Testing seven moments of three qubits

X, Y, Z are Pauli matrices. Does any state have these means?
  (a) ⟨X₁⟩ = 0.1, ⟨X₃⟩ = 0.1, ⟨X₁X₃⟩ = 0.1, ⟨Y₁Y₃⟩ = −0.9, ⟨Z₁Z₃⟩ = 0, ⟨Z₂X₃⟩ = −0.3, ⟨Z₁Z₂Z₃⟩ = −0.3
  (b) ⟨X₁⟩ = 0, ⟨X₃⟩ = −0.4, ⟨X₁X₃⟩ = 0.8, ⟨Y₁Y₃⟩ = 1, ⟨Z₁Z₃⟩ = −0.8, ⟨Z₂X₃⟩ = −0.4, ⟨Z₁Z₂Z₃⟩ = −0.4
  (c) ⟨X₁⟩ = −0.2, ⟨X₃⟩ = 0.6, ⟨X₁X₃⟩ = −0.1, ⟨Y₁Y₃⟩ = 0.7, ⟨Z₁Z₃⟩ = −0.1, ⟨Z₂X₃⟩ = 0.1, ⟨Z₁Z₂Z₃⟩ = −0.8
  (d) ⟨X₁⟩ = 0.5, ⟨X₃⟩ = 0.1, ⟨X₁X₃⟩ = 0.3, ⟨Y₁Y₃⟩ = 0.7, ⟨Z₁Z₃⟩ = 0, ⟨Z₂X₃⟩ = −0.5, ⟨Z₁Z₂Z₃⟩ = −0.4

(a) For A = x₁ + x₂·Z₂X₃ + x₃·Z₁Z₃ + x₄·iZ₁Y₃ + x₅·Y₁Y₃ with real x, every state has ⟨A†A⟩ = xᵀMx ≥ 0. Here Mᵢⱼ is the real part of ⟨Oᵢ†Oⱼ⟩, for the operators O in A:
  M₁₁ = 1; M₁₂ = ⟨Z₂X₃⟩; M₁₃ = ⟨Z₁Z₃⟩; M₁₄ = 0; M₁₅ = ⟨Y₁Y₃⟩
  M₂₂ = 1; M₂₃ = 0; M₂₄ = −⟨Z₁Z₂Z₃⟩; M₂₅ = 0
  M₃₃ = 1; M₃₄ = ⟨X₃⟩; M₃₅ = −⟨X₁X₃⟩
  M₄₄ = 1; M₄₅ = −⟨X₁⟩
  M₅₅ = 1
With the given numbers, M = [[1, −0.3, 0, 0, −0.9], [−0.3, 1, 0, 0.3, 0], [0, 0, 1, 0.1, −0.1], [0, 0.3, 0.1, 1, −0.1], [−0.9, 0, −0.1, −0.1, 1]]. No principal 2 × 2 minor is negative. Completing squares,
  10xᵀMx = (1/10)(10x₁ − 3x₂ − 9x₅)² + (1/10)(10x₃ + x₄ − x₅)² + (9/20)(−3x₂ − x₄ + 2x₅)² + (1/420)(11x₂ + 63x₄)² + (100/21)x₂².

No square has a negative coefficient, which proves nothing by itself. But the means are those of |↑↑↑⟩ + |↑↑↓⟩ − 2|↑↓↑⟩ − 2|↑↓↓⟩ − 2|↓↑↑⟩ + |↓↑↓⟩ + |↓↓↑⟩ − 2|↓↓↓⟩ (with Z = 1 on ↑), of squared norm 20.

(b) With the given numbers, M = [[1, −0.4, −0.8, 0, 1], [−0.4, 1, 0, 0.4, 0], [−0.8, 0, 1, −0.4, −0.8], [0, 0.4, −0.4, 1, 0], [1, 0, −0.8, 0, 1]]. Completing squares,
  5xᵀMx = (1/5)(−2x₁ + 5x₂ + 2x₄)² + (1/5)(5x₁ − 4x₃ + 5x₅)² + (1/45)(9x₃ − 10x₄)² + (1/4005)(36x₁ + 89x₄)² − (100/89)x₁².

The squared forms are independent, so a negative coefficient makes xᵀMx negative for some x, and no state has these means. For example, A = 2 + Z₂X₃ − 2Y₁Y₃ demands 9 + 4⟨Z₂X₃⟩ − 8⟨Y₁Y₃⟩ ≥ 0, but 9 + 4·(−0.4) − 8 = −0.6.

(c) With the given numbers, M = [[1, 0.1, −0.1, 0, 0.7], [0.1, 1, 0, 0.8, 0], [−0.1, 0, 1, 0.6, 0.1], [0, 0.8, 0.6, 1, 0.2], [0.7, 0, 0.1, 0.2, 1]]. Completing squares,
  10xᵀMx = (1/10)(x₁ + 10x₂ + 8x₄)² + (2/45)(−2x₁ + 15x₃ + 9x₄ + 5x₅)² + (1/720)(67x₁ − 21x₃ + 80x₅)² + (1/2480)(93x₁ + 61x₃)² − (131/62)x₃².

No state has these means: A = 1 − 3Z₂X₃ − 2Z₁Z₃ + 4iZ₁Y₃ − Y₁Y₃ demands 31 − 6⟨Z₂X₃⟩ − 4⟨Z₁Z₃⟩ − 2⟨Y₁Y₃⟩ + 24⟨Z₁Z₂Z₃⟩ − 16⟨X₃⟩ − 4⟨X₁X₃⟩ + 8⟨X₁⟩ ≥ 0, but 31 − 6·0.1 − 4·(−0.1) − 2·0.7 + 24·(−0.8) − 16·0.6 − 4·(−0.1) + 8·(−0.2) = −0.6.

(d) With the given numbers, M = [[1, −0.5, 0, 0, 0.7], [−0.5, 1, 0, 0.4, 0], [0, 0, 1, 0.1, −0.3], [0, 0.4, 0.1, 1, −0.5], [0.7, 0, −0.3, −0.5, 1]]. Completing squares,
  10xᵀMx = (1/10)(10x₁ − 5x₂ + 7x₅)² + (1/10)(10x₃ + x₄ − 3x₅)² + (1/30)(15x₂ + 8x₄ + 7x₅)² + (1/2310)(−197x₄ + 77x₅)² − (3478/385)x₄².

No state has these means: A = 1 + Z₂X₃ − iZ₁Y₃ − Y₁Y₃ demands 4 + 2⟨Z₂X₃⟩ − 2⟨Y₁Y₃⟩ + 2⟨Z₁Z₂Z₃⟩ − 2⟨X₁⟩ ≥ 0, but 4 + 2·(−0.5) − 2·0.7 + 2·(−0.4) − 2·0.5 = −0.2.